Counting the levels of an electron and the charges 5 and −2 under −0.32 at R = 5

An electron in ℝ³ has H = −½Δ − 5/r_A + 2/r_B in atomic units, with A and B fixed 5 apart. How many states, not counting spin, lie below E = −0.32?

Intervals for energies are rounded outwards (lower ends down, upper ends up). The percentage comes from the printed numbers.

The united atom, of charge 3, has n < 15/4 there, or 1 + 4 + 9 = 14 states. Separate atoms, each shifted by the other charge over R, have 1 + 4 + 9 + 16 = 30 on A under −18/25. The classical phase space holds 30.4. None of this is a proof.

With ξ = (r_A+r_B)/5, η = (r_B−r_A)/5 and axial angular momentum ±m, 2r_Ar_B(H + 0.32) splits into
X = −∂(ξ²−1)∂ + m²/(ξ²−1) + 4(ξ²−1) − 15ξ and Y = −∂(1−η²)∂ + m²/(1−η²) + 4(1−η²) − 35η.
Its positive prefactor keeps the number of negative directions, so each pair of eigenvalues with αᵢ + βⱼ < 0 is one level under −0.32, whose united-atom name has l = j+m and n = i+l+1. On Laguerre and Legendre series X and Y are diagonal plus squares. Dropping all squares gives αᵢ ≥ 4(2i+m+1) − m²/4 − 25.3125 and βⱼ ≥ l(l+1) − 35. Keeping the squares among the first N and L coefficients raises these floors, and setting the other coefficients to zero gives ceilings. That brackets the number of levels at each m:
N | L | m=0 | m=1 | m=2 | m=3 | m≥4 | states | time
0 | 0 | 0–40 | 0–29 | 0–19 | 0–13 | 0–10 | 0–182 | 1 ms
2 | 3 | 4–28 | 3–18 | 2–9 | 1–4 | 0–1 | 16–92 | 10 ms
3 | 5 | 7–20 | 5–10 | 3 | 1 | 0 | 25–48 | 10 ms
4 | 7 | 9–11 | 6–7 | 3 | 1 | 0 | 29–33 | 20 ms
5 | 9 | 9–10 | 6 | 3 | 1 | 0 | 29–30 | 20 ms
6 | 12 | 9–10 | 6 | 3 | 1 | 0 | 29–30 | 20 ms
8 | 16 | 10 | 6 | 3 | 1 | 0 | 30 | 30 ms

Here are the eigenvalues, each certified to a unit in its last place, and the last β with which each α has a negative sum. All of them grow with m, so the first empty m ends the list.
m = 0: α = −15.23, −9.12, 0.19, 12.10, 26.14, 42.07, …; β = −26.33, −9.41, 5.74, 18.90, …. −15.23 pairs up to 5.74 (1sσ to 3dσ); −9.12 pairs up to 5.74 (2sσ to 4dσ); 0.19 pairs up to −9.41 (3sσ, 4pσ); 12.10 pairs up to −26.33 (4sσ); 26.14 pairs up to −26.33 (5sσ).
m = 1: α = −13.8, −5.4, 5.4, 18.5, …; β = −17.2, −1.1, 13.2, 25.6, …. −13.8 pairs up to 13.2 (2pπ to 4fπ); −5.4 pairs up to −1.1 (3pπ, 4dπ); 5.4 pairs up to −17.2 (4pπ).
m = 2: α = −11.9, −1.8, 10.4, …; β = −7.6, 7.9, 21.7, …. −11.9 pairs up to 7.9 (3dδ, 4fδ); −1.8 pairs up to −7.6 (4dδ).
m = 3: α = −9.8, 1.8, …; β = 2.8, 17.9, …. −9.8 pairs up to 2.8 (4fφ).
m = 4: α = −7.4, …; β = 14.0, …. No sum is negative.
That makes exactly 10 + 2×(6 + 3 + 1) = 30 states.

Compared with the united atom, 4pσ, 4fπ, 4sσ, 4pπ, 4fδ, 4fφ, 4dσ, 4dδ, 4dπ and 5sσ have sunk below −0.32. The last level in is 5sσ, in [−0.3220, −0.3219], and the first out is 5pπ, in [−0.3064, −0.3063]. Phase space was 1.3% too high.

At R = 10, X's last terms become 16(ξ²−1) − 30ξ, and Y's 16(1−η²) − 70η.
m = 0: α = −25.3, −12.4, 4.7, 25.0, 47.8, 73.1, …; β = −56.4, −29.8, −5.4, 16.7, 36.2, …. −25.3 pairs up to 16.7 (1sσ to 4fσ); −12.4 pairs up to −5.4 (2sσ to 4dσ); 4.7 pairs up to −5.4 (3sσ to 5dσ); 25.0 pairs up to −29.8 (4sσ, 5pσ); 47.8 pairs up to −56.4 (5sσ).
m = 1: α = −20.1, −4.8, 14.0, 35.7, 59.8, …; β = −42.4, −16.9, 6.5, 27.4, …. −20.1 pairs up to 6.5 (2pπ to 4fπ); −4.8 pairs up to −16.9 (3pπ, 4dπ); 14.0 pairs up to −16.9 (4pπ, 5dπ); 35.7 pairs up to −42.4 (5pπ).
m = 2: α = −14.6, 2.8, 23.2, 46.2, …; β = −28.0, −3.5, 18.9, …. −14.6 pairs up to −3.5 (3dδ, 4fδ); 2.8 pairs up to −3.5 (4dδ, 5fδ); 23.2 pairs up to −28.0 (5dδ).
m = 3: α = −8.9, 10.3, 32.2, …; β = −13.1, 10.5, …. −8.9 pairs up to −13.1 (4fφ); 10.3 pairs up to −13.1 (5fφ).
m = 4: α = −2.9, 17.9, …; β = 2.3, 25.3, …. −2.9 pairs up to 2.3 (5gγ).
m = 5: α = 3.2, …; β = 18.5, …. No sum is negative.
That makes exactly 13 + 2×(8 + 5 + 2 + 1) = 45 states. From R = 5, the list gains 4fσ, 5gγ, 5fφ, 5fδ, 5dδ, 5dπ, 5dσ, 5pπ and 5pσ.

At R = 20, X's last terms become 64(ξ²−1) − 60ξ, and Y's 64(1−η²) − 140η.
m = 0: α = −47.0, −18.4, 14.5, 50.9, 90.4, 132.7, …; β = −117.6, −73.8, −32.7, 5.6, 40.8, 72.4, …. −47.0 pairs up to 40.8 (1sσ to 5gσ); −18.4 pairs up to 5.6 (2sσ to 5fσ); 14.5 pairs up to −32.7 (3sσ to 5dσ); 50.9 pairs up to −73.8 (4sσ, 5pσ); 90.4 pairs up to −117.6 (5sσ).
m = 1: α = −33.8, −2.9, 31.8, 69.8, 110.8, …; β = −94.9, −52.4, −12.7, 24.1, 57.6, …. −33.8 pairs up to 24.1 (2pπ to 5gπ); −2.9 pairs up to −12.7 (3pπ to 5fπ); 31.8 pairs up to −52.4 (4pπ, 5dπ); 69.8 pairs up to −94.9 (5pπ).
m = 2: α = −20.4, 12.5, 49.0, 88.6, …; β = −72.0, −30.8, 7.6, 42.9, …. −20.4 pairs up to 7.6 (3dδ to 5gδ); 12.5 pairs up to −30.8 (4dδ, 5fδ); 49.0 pairs up to −72.0 (5dδ).
m = 3: α = −6.9, 28.0, 66.2, …; β = −48.7, −8.8, 28.3, …. −6.9 pairs up to −8.8 (4fφ, 5gφ); 28.0 pairs up to −48.7 (5fφ).
m = 4: α = 6.7, 43.5, …; β = −25.1, 13.6, …. 6.7 pairs up to −25.1 (5gγ).
m = 5: α = 20.5, …; β = −1.0, …. No sum is negative.
That makes exactly 15 + 2×(10 + 6 + 3 + 1) = 55 states. From R = 5, the list gains 15 levels.